Proving the ground-state spin of a seven-site cluster with 11 bonds as a site energy varies

The seven sites have one orbital each, and the 11 bonds are 1–2–…–7, 1–7, 2–6, 2–7, 3–7 and 4–6. The Hamiltonian is H = −t Σ hᵢⱼ + U Σ nᵢ↑nᵢ↓ + V Σ (nᵢ − 1)(nⱼ − 1), where hᵢⱼ = Σσ (c†ᵢσ cⱼσ + h.c.) hops along a bond. Here t = 1, U = 8 and V = 2 on the bonds, so energies are in units of t.

Let H(λ) be this Hamiltonian with the energy of site 4 raised by λ. E(S) is the finite model's lowest energy with six electrons and total spin S. Which spin is lowest at each point of 0.5 ≤ λ ≤ 3?

Lower bounds are rounded down, intervals where the spin is proved are rounded inwards, and those that contain a crossing outwards. Percentages come from the printed intervals.

Values on a grid prove nothing in between, but each E is a minimum of functions linear in λ, and so is concave. It therefore lies above the chord through any two lower bounds, between their points, and below the straight line ⟨H(λ)⟩ of any one trial state, whose slope is that state's occupation of the shifted sites. The lower bounds below come from verified Cholesky factorizations (the numbers of multiplets are 490 for S = 0 and 588 for S = 1; 1.3 s in all), and the lines from the lowest state at each point, rounded upwards.

λ | E(0) ≥ | line above E(0) | E(1) ≥ | line above E(1) | other spins ≥
0.5 | −5.1654 | −5.5416 + 0.7527λ | −5.2298 | −5.636 + 0.8125λ | −4.0217
1.2 | −4.6776 | −5.4436 + 0.6385λ | −4.6965 | −5.5447 + 0.707λ | −3.4661
1.47 | −4.5116 | −5.3806 + 0.5913λ | −4.5120 | −5.4817 + 0.6598λ | −3.2798
1.5 | −4.4940 | −5.3728 + 0.586λ | −4.4923 | −5.4736 + 0.6543λ | −3.2603
2 | −4.2230 | −5.2195 + 0.4983λ | −4.1884 | −5.3093 + 0.5606λ | −2.9900
3 | −3.8058 | −4.8333 + 0.3426λ | −3.7206 | −4.8616 + 0.3804λ | −2.6798

The lines above E(0) from λ = 2 and 3 meet at λ ≈ 2.4804, at a height of −3.9835. The nearest rival chord, under E(1), is at −3.9637 there and clears both ends too, so S = 0 on that whole interval. Between λ = 1.2 and 1.47, the chord under E(0) minus the line −5.5447 + 0.707λ above E(1) goes from 0.0187 to −0.00619, which gives S = 1 from 1.2 up to 1.402. The points were chosen one at a time, each near the middle of a long stretch that was still open. Using every interval's chords and the lines from its two ends, they decide this much:

point added | proved | share of the range left open
0.5 and 3 | S = 1 on (0.5, 0.73); S = 0 on (2.68, 3) | 78%
2 | S = 1 on (0.5, 0.84); S = 0 on (1.83, 3) | 40%
1.5 | S = 1 on (0.5, 0.95); S = 0 on (1.5, 3) | 22%
1.2 | S = 1 on (0.5, 1.456); S = 0 on (1.485, 3) | 1.2%
1.47 | S = 1 on (0.5, 1.472); S = 0 on (1.479, 3) | 0.28%

The triplet and the singlet cross somewhere in 1.472 ≤ λ ≤ 1.479. At λ = 1.47 their lines' slopes are 0.6598 and 0.5913, so raising λ favours the singlet.